Certified correlations of the spin-(½, 2, ½) Heisenberg trimerized chain

Each cell n ∈ ℤ has spins aₙ, bₙ and cₙ of lengths ½, 2 and ½ (ħ = 1), and

H = Σₙ [aₙ·bₙ + bₙ·cₙ + 0.5 cₙ·aₙ₊₁].

Bound the mean of O = bₙ·aₙ₊₁, averaged over n, in every ground state, and then other correlations.

Bounds are rounded outwards (lower ones down, upper ones up). Widths come from the printed bounds.

The spectrum of O runs from −1.5 to 1. A matrix-product state of bond dimension χ = 48 has energy at most U = −3.0576 per cell. A ground state of H is a trial state for H + tΣₙO, so if that operator's energy is at least L(t), then t⟨O⟩ ≥ L(t) − U.

For t = 0.25, that operator is the sum of the translates of

K = a₂·b₂ + b₁·c₁ + 0.5 c₁·a₂ + 0.25 b₁·a₂.

The lowest sectors of K begin at −2.900 for total spin 1, −2.987 for 2 and −3.1063 for 3. So ⟨O⟩ ≥ (−3.107 + 3.0576)/0.25 ≥ −0.198.

For t = −0.5, take

K = a₂·b₂ + b₂·c₂ + 0.4 c₁·a₂ + 0.1 c₂·a₃ − 0.5 b₂·a₃.

The lowest sectors of K begin at −2.125 for total spin 0, −3.351 for 1 and −3.517 for 2. So ⟨O⟩ ≤ (−3.517 + 3.0576)/(−0.5) ≤ 0.919.

Averaged over translations, any state's density matrix on the consecutive sites a₁, b₁, c₁, a₂, b₂, c₂, a₃, b₃ (written a₁…b₃) has equal marginals on its first and last five spins. Minimizing the energy over all such matrices, at round values of t picked with hindsight from the optimization below, gives:

t | L(t) | ⟨O⟩
−0.2 | −3.2052 | ≤ 0.738
−0.1 | −3.1313 | ≤ 0.737
−0.05 | −3.0960 | ≤ 0.768
0.05 | −3.0292 | ≥ 0.568
0.1 | −3.0114 | ≥ 0.462
0.2 | −3.0546 | ≥ 0.015

With t optimized for each side (in places only coarsely), and shown rounded, the interval closes as follows. Each row rests on separate certificates, which are not printed. Widths are fractions of the operator's spectral range.

best cluster tried of each length, by L(0) | L(0) | best t found (lower, upper) | ⟨O⟩ | width | time
b₁…b₂ | −3.088 | 0.085, −1.8 | 0.591 to 0.987 | 16% | 0.5 s
c₁…a₃ | −3.077 | 0.07786, −0.50 | 0.517 to 0.919 | 16% | 0.07 s
a₁…c₂ | −3.077 | 0.0853, −0.50 | 0.592 to 0.919 | 13% | 0.3 s
b₁…b₃ | −3.06371 | 0.085, −0.179 | 0.593 to 0.759 | 6.6% | 0.8 s
a₁…b₃ | −3.0620 | 0.085, −0.138 | 0.593 to 0.734 | 5.6% | 3 s

Without any U, a₁…b₃ allows −1.5 to 1; with U = −2.12499 (χ = 1), −1.457 to 1; with U = −3.043 (χ = 2), 0.422 to 0.799; with U = −3.0539 (χ = 4), 0.550 to 0.757; with U = −3.0566 (χ = 8), 0.582 to 0.744 (valid, but not optimal).

The same method bounds other means. The last two columns, from the density matrix that gives L(0) and from the trial state, are uncertified.

operator | spectral range | proved on a₁…b₃ | width | at L(0) | trial state
aₙ·bₙ | 2.5 | −1.499 to −1.480 | 0.76% | −1.493 | −1.493
cₙ·aₙ₊₁ | 1 | −0.185 to −0.120 | 6.5% | −0.153 | −0.144
aₙ·cₙ | 1 | 0.2446 to 0.25 | 0.54% | 0.2485 | 0.2483
bₙ·aₙ₊₁ | 2.5 | 0.593 to 0.734 | 5.6% | 0.669 | 0.620
aₙ·aₙ₊₁ | 1 | −0.152 to −0.087 | 6.5% | −0.119 | −0.109
bₙ·bₙ₊₁ | 10 | −3.807 to −3.311 | 5.0% | −3.647 | −3.343
aₙ·bₙ₊₁ | 2.5 | 0.546 to 0.706 | 6.4% | 0.635 | 0.574
cₙ·aₙ₊₂ | 1 | 0.037 to 0.123 | 8.6% | 0.093 | 0.065
aₙ·cₙ₊₁ | 1 | −0.146 to −0.078 | 6.8% | −0.110 | −0.099

These averages over n have consequences. The spins aₙ and bₙ are entangled for at least some n, as −1.48 < −1, the limit for separable states.